Stacking of close-packed layers, with J₁, J₂, J₃, J₄ and K

An infinite stack of close-packed layers has each layer in position A, B or C, unlike the one below. Let σᵢ = +1 if the step to layer i is A→B, B→C or C→A, and −1 otherwise. The energy is the sum over i of w = −J₁σᵢ₋₁σᵢ − J₂σᵢ₋₂σᵢ − J₃σᵢ₋₃σᵢ − J₄σᵢ₋₄σᵢ − Kσᵢ₋₃σᵢ₋₂σᵢ₋₁σᵢ. Bound the least energy per layer, E₀, over all sequences, for (J₁, J₂, J₃, J₄, K) = (3, 4, −1, −1, −4), (−3, −1, −2, −4, −2) and (−2, −2, 2, −1, 2).

Call a layer h if its two neighbours have the same position, and c otherwise. Then σ changes sign exactly at the h layers, so the letters fix every term. A sequence is a walk v → v′ on 8 states, the last three symbols, and w(x) is the cost of appending x. For any function u, u(v′) − u(v) telescopes, so E₀ ≥ min [w + u(v′) − u(v)] over all steps. Any cycle's mean cost is an upper bound, and the best u reaches the minimum mean cycle.

For (3, 4, −1, −1, −4), no step is cheaper than appending c to chc, so E₀ ≥ −3 − 4 − 1 − 1 − 4 = −13. Let fₖ(v) = min [w + fₖ₋₁(v′)], with f₀ = 0, be the least cost of k steps from v.

v | w(c) | w(h) | f₁ | f₂ | f₃ | f₄
ccc | −1 | 1 | −1 | −2 | −9 | −14
cch | 3 | −3 | −3 | −10 | −15 | −18
chc | −13 | 13 | −13 | −16 | −17 | −20
chh | −1 | 1 | −1 | −12 | −15 | −16
hcc | −3 | 3 | −3 | −4 | −7 | −12
hch | 5 | −5 | −5 | −8 | −17 | −20
hhc | −11 | 11 | −11 | −14 | −15 | −18
hhh | −3 | 3 | −3 | −14 | −17 | −18

Cutting the walk into free pieces of k steps gives E₀ ≥ min fₖ/k = −13, −8, −17/3, −5. Karp's algorithm finds the cycle (ccchh) = 5H, which gives E₀ ≤ −17/5, leaving gaps of 77%, 37%, 18%, 13%. Gaps are relative to the full range of the energy per layer, from the minimum to the maximum mean cycle, 62/5. Take u = min [fₖ + (17/5)k] over k = 0 to 4. Then no excess Δ = w + u(v′) − u(v) + 17/5 is negative:

v | u | Δ(c) | Δ(h)
ccc | −2/5 | 12/5 | 0
cch | −24/5 | 8/5 | 0
chc | −48/5 | 0 | 96/5
chh | −26/5 | 0 | 12/5
hcc | 0 | 0 | 8/5
hch | −34/5 | 28/5 | 0
hhc | −38/5 | 0 | 76/5
hhh | −36/5 | 0 | 32/5

Δ vanishes along chh → hhc → hcc → ccc → cch → chh, which repeats (ccchh), the polytype 5H with layers ABCAB, so E₀ = (3K − J₁ − J₂ − J₃ − J₄)/5 = −17/5. No other cycle ties. A cheapest fault, …(ccchh) cchh (ccchh)…, pays 8/5 on hcc → cch. Now vary K alone. As E₀ is concave, certificates at the crossings and limits (not shown) prove the whole table.

a ground state | E₀ | range
(cchh) = 12R | 1 + K | K ≤ −5
(ccchh) = 5H | (3K − 5)/5 | −5 ≤ K ≤ −10/3
(ccch) = 8H | −3 | −10/3 ≤ K ≤ −2
(c) = 3C | −5 − K | K ≥ −2

For (−3, −1, −2, −4, −2), no step is cheaper than appending h to ccc, so E₀ ≥ −3 − 1 − 2 − 4 − 2 = −12.

v | w(c) | w(h) | f₁ | f₂ | f₃ | f₄
ccc | 12 | −12 | −12 | −14 | −18 | −22
cch | −2 | 2 | −2 | −6 | −10 | −14
chc | −4 | 4 | −4 | −8 | −12 | −14
chh | 6 | −6 | −6 | −8 | −12 | −18
hcc | 4 | −4 | −4 | −8 | −10 | −14
hch | 6 | −6 | −6 | −12 | −14 | −18
hhc | 4 | −4 | −4 | −10 | −16 | −18
hhh | −2 | 2 | −2 | −6 | −12 | −18

So E₀ ≥ min fₖ/k = −12, −7, −6, −11/2. Karp's algorithm finds the cycle (chhh) = 8H, which gives E₀ ≤ −9/2, leaving gaps of 45%, 15%, 9.1%, 6.1%. Gaps are relative to the full range, 33/2. Take u = min [fₖ + (9/2)k] over k = 0 to 4. Then no excess Δ = w + u(v′) − u(v) + 9/2 is negative:

v | u | Δ(c) | Δ(h)
ccc | −15/2 | 33/2 | 0
cch | 0 | 5/2 | 5
chc | 0 | 1/2 | 11/2
chh | −3/2 | 19/2 | 0
hcc | 0 | 1 | 1/2
hch | −3 | 27/2 | 0
hhc | −5/2 | 11 | 0
hhh | 0 | 0 | 13/2

Δ vanishes along hhh → hhc → hch → chh → hhh, which repeats (chhh), the polytype 8H with layers ABCBCBAB, so E₀ = (J₁ − J₃ + 2J₄)/2 = −9/2. No other cycle ties. A cheapest fault, …(chhh) h (chhh)…, pays 13/2 on hhh → hhh. Now vary J₂ alone.

a ground state | E₀ | range
(ch) = 4H | 6 + J₂ | J₂ ≤ −27/2
(cch) = 6H | (J₂ − 9)/3 | −27/2 ≤ J₂ ≤ −9/2
(chhh) = 8H | −9/2 | −9/2 ≤ J₂ ≤ 11/2
(h) = 2H | 1 − J₂ | J₂ ≥ 11/2

For (−2, −2, 2, −1, 2), no step is cheaper than appending h to hhc, so E₀ ≥ −2 − 2 − 2 − 1 − 2 = −9.

v | w(c) | w(h) | f₁ | f₂ | f₃ | f₄
ccc | 1 | −1 | −1 | −2 | −9 | −10
cch | −1 | 1 | −1 | −8 | −9 | −14
chc | 7 | −7 | −7 | −8 | −13 | −16
chh | 1 | −1 | −1 | −8 | −11 | −14
hcc | −1 | 1 | −1 | −2 | −7 | −10
hch | 1 | −1 | −1 | −6 | −9 | −12
hhc | 9 | −9 | −9 | −10 | −15 | −18
hhh | −1 | 1 | −1 | −10 | −11 | −16

So E₀ ≥ min fₖ/k = −9, −5, −5, −9/2. Karp's algorithm finds the cycle (ch) = 4H, which gives E₀ ≤ −3, leaving gaps of 100%, 33%, 33%, 25%. Gaps are relative to the full range, 6. Take u = min [fₖ + 3k] over k = 0 to 4. Then no excess Δ = w + u(v′) − u(v) + 3 is negative:

v | u | Δ(c) | Δ(h)
ccc | 0 | 4 | 0
cch | −2 | 0 | 4
chc | −4 | 14 | 0
chh | −2 | 0 | 0
hcc | 0 | 2 | 2
hch | 0 | 0 | 0
hhc | −6 | 18 | 0
hhh | −4 | 0 | 4

Δ vanishes along hch → chc → hch, which repeats (ch), the polytype 4H with layers ABCB, so E₀ = J₂ − J₄ − K = −3. Other cycles, such as (chh) = 9R and (chhh) = 8H, have no excess either. In all, 7 steps on 5 states lie on such cycles. The largest eigenvalue of their adjacency matrix is the root 1.4656 of x³ − x² − 1, whose logarithm, 0.382, is the residual entropy per layer. Now vary J₂ alone.

a ground state | E₀ | range
(ch) = 4H | J₂ − 1 | J₂ ≤ −2
(chhh) = 8H | −3 | −2 ≤ J₂ ≤ 2
(c) = 3C | −1 − J₂ | J₂ ≥ 2